H in a magnetic field of 2 and in a tube of radius 4, m = −1, odd in z: finding a lower bound with a short, complete proof

An electron moves at distance r from a charge 1 fixed at the origin, and at distance ρ from the z axis. A magnetic field of strength 2 is parallel to z. In the symmetric gauge, and with spin left out, it adds 2²/8 times the squared distance from the axis, and 2/2 times the angular momentum about it. A hard wall confines it to ρ ≤ 4. E is the lowest level with angular momentum −1 about the z axis that is odd in z. In atomic units
  H = −∇²/2 + V, with V = −1/r − 1 + ρ²/2.
A large variational calculation gives E ≈ 0.75480 (computed). The task is to prove a lower bound without a basis set.

The configurations are 0 ≤ ρ ≤ r with ρ ≤ 4. The lowest state is unique and has no nodes beyond those that its symmetry forces, so it is χ times a function of r and ρ, where χ = (x − iy)z. As ∇²χ = 0, ∇²(χf) = χΔf, where Δf = ∇²f + 2∇χ·∇f/χ. Then
  |∇r|² = 1, |∇ρ|² = 1, ∇r·∇ρ = ρ/r, Δr = 6/r, Δρ = 3/ρ.

The local energy of φ = χ exp(−S) is
  W = Hφ/φ = V + ΔS/2 − |∇S|²/2.
For any state ψ of this form, integration by parts gives ⟨ψ|H − W|ψ⟩ = ∫|∇ψ − ψ∇φ/φ|²/2 ≥ 0, so E ≥ inf W (Barta's inequality). Here S must be finite inside the region. It may have cusps, but no kink across a surface, which would add a delta function to W. To be checked by hand, the proof must be short, so allow at most 30 terms in the numerator of W minus a constant, as one fraction in r and ρ. Limits are for ε → 0⁺. Proved bounds are rounded outwards.

A beam search adds simple terms to S one at a time, within that limit, with constants sized from the variational calculation. At each step it keeps up to three forms of S, judged by their gap to the computed E and the length of the numerator, and in all it tries about 120. The steps below retrace the start of the winning form, and show in hindsight that all but the last fall short of the final bound. Each new term is compared with others that are picked afterwards, from those that do clearly worse, or from the best few of those that are too long for the search.

Start with S = αr + β ln(16 − ρ²), for which
  W = (3α − 1)/r − α²/2 − 1 + ρ²/2 − 4β/(16 − ρ²) + 2αβρ²/(r(16 − ρ²)) − 2(β² + β)ρ²/(16 − ρ²)².
A search over simple configurations finds a few that bound inf W from above.
  At r = 4 − ε, ρ = 4 − ε (at the wall, perpendicular to the axis), ε²W tends to C₁ = −β²/2 − β/2, which must not be negative.
  At r = 1/ε, ρ = 0 (far away, along the axis), W tends to W₁ = −α²/2 − β/4 − 1.
So inf W ≤ W₁ + C₁/2 = −α²/2 − β²/4 − β/2 − 1 = −3/4 − α²/2 − (β + 1)²/4. Whatever the coefficients, that is at most −0.7.

Some candidates for a term γf, with all the coefficients optimized (computed):
  f | terms in the numerator | best γ | inf W
  ρ²/(5 + ρ²) | 15 | 2.6 | 0.40
  ρ⁴ | 11 | no gain (meaning under about 1% of what is left to gain)
  ρ²/(3 + ρ) | 21 | 1.7 | 0.54
  ρ² | 8 | 0.40 | 0.57
  rρ²/(5 + r²) | 42 | no gain
The winning form has f = ρ², for which Δf = 8, so that S = αr + β ln(16 − ρ²) + γρ² and
  W = (3α − 1)/r − α²/2 + 4γ − 1 + ρ²/2 − 4β/(16 − ρ²) − 2βρ²/(16 − ρ²)² − (2γρ − 2βρ/(16 − ρ²))²/2 − αρ(2γρ − 2βρ/(16 − ρ²))/r.
A search over simple configurations finds a few that bound inf W from above.
  At r = 8 − ε, ρ = 4 − ε (at the wall, at 30° to the axis), ε²W tends to C₁ = −β²/2 − β/2, which must not be negative.
  At r = 1, ρ = 1 (perpendicular to the axis), W is W₁ = −α²/2 + 2αβ/15 − 2αγ − 2β²/225 + 4βγ/15 − 2γ² + 3α − 62β/225 + 4γ − 3/2.
  At r = 6, ρ = 0 (along the axis), W is W₂ = −α²/2 + α/2 − β/4 + 4γ − 7/6.
  At r = 2, ρ = 2 (perpendicular to the axis), W is W₃ = −α²/2 + αβ/3 − 4αγ − β²/18 + 4βγ/3 − 8γ² + 3α/2 − 7β/18 + 4γ + 1/2.
So inf W ≤ W₁/8 + 7W₂/16 + 7W₃/16 + C₁/37 = −α²/2 + 13αβ/80 − 2αγ − 3457β²/88800 + 37βγ/60 − 15γ²/4 + 5α/4 − 58159β/177600 + 4γ − 23/48, which is concave. Whatever the coefficients, that is at most 0.63.

Some candidates for a term δf, with all the coefficients optimized (computed):
  f | terms in the numerator | best δ | inf W
  ρ⁴/r | 20 | −0.026 | 0.631
  ρ²/(5 + r)² | 36 | −3.8 | 0.686
  r²ρ²/(10 + r²) | 43 | 0.090 | 0.690
  ln(1 + ρ²) | 12 | 0.072 | 0.595
  ρ | 15 | 0.065 | 0.595
  ρ²/r | 18 | −0.12 | 0.675
  rρ² | 17 | no gain
Another candidate within the limit, rρ²/(3 + r), does better at this step. But the winning form has f = ρ²/r, for which Δf = 8/r − 8ρ²/r³, so that S = αr + β ln(16 − ρ²) + γρ² + δρ²/r.
The winning form has one more term, ρ⁴/r, which raises inf W to about 0.722 (computed). But no short proof is found beyond this step, so stop here.
This step's optimum has α ≈ 0.488, β ≈ 0, γ ≈ 0.448 and δ ≈ −0.116. To leave room to round the coefficients, aim for E ≥ 0.67.

Round the coefficients to fractions one at a time, optimizing the rest again. Repeat with larger denominators, and keep the shortest proof found. With S = r/2 + 9ρ²/20 − ρ²/(8r),
  ∂S/∂r = 1/2 + ρ²/(8r²)
  ∂S/∂ρ = 9ρ/10 − ρ/(4r)
  ΔS = 2/r + ρ²/r³ + 18/5
Multiply W − 0.67 by D = 3200r⁴, which is positive, one part at a time:
  D(V − 0.67) = −3200r³ − 5344r⁴ + 1600r⁴ρ²
  DΔS/2 = 3200r³ + 1600rρ² + 5760r⁴
  D|∇S|²/2 = 25(4r² + ρ²)² + 20ρ²(18r − 5)(4r² + ρ²) + 4r²ρ²(18r − 5)²
    = 400r⁴ − 100r²ρ² − 75ρ⁴ + 720r³ρ² + 360rρ⁴ + 1296r⁴ρ²
  N = D(W − 0.67) = 1600rρ² + 16r⁴ + 100r²ρ² + 75ρ⁴ − 720r³ρ² − 360rρ⁴ + 304r⁴ρ²
W is lowest near r = 2.3, ρ = 2.3, so try simple squares, including some that are small there, along with factors that can't be negative in any configuration, and choose among them by linear programming:
  N = 5ρ²(117r + 90r² + 4ρ²)(7 − 3r)²/18 + 69ρ⁴(2 − r)² + (32r² + 512ρ² + 75rρ² + 158r²ρ²)(r² − ρ²)/2 + 15rρ²/2 + 5ρ⁴/9 + rρ⁴/6
In the final forms, every term is a product of squares and of factors that are nonnegative in the allowed ranges, so W ≥ 0.67 everywhere, and E ≥ 0.67.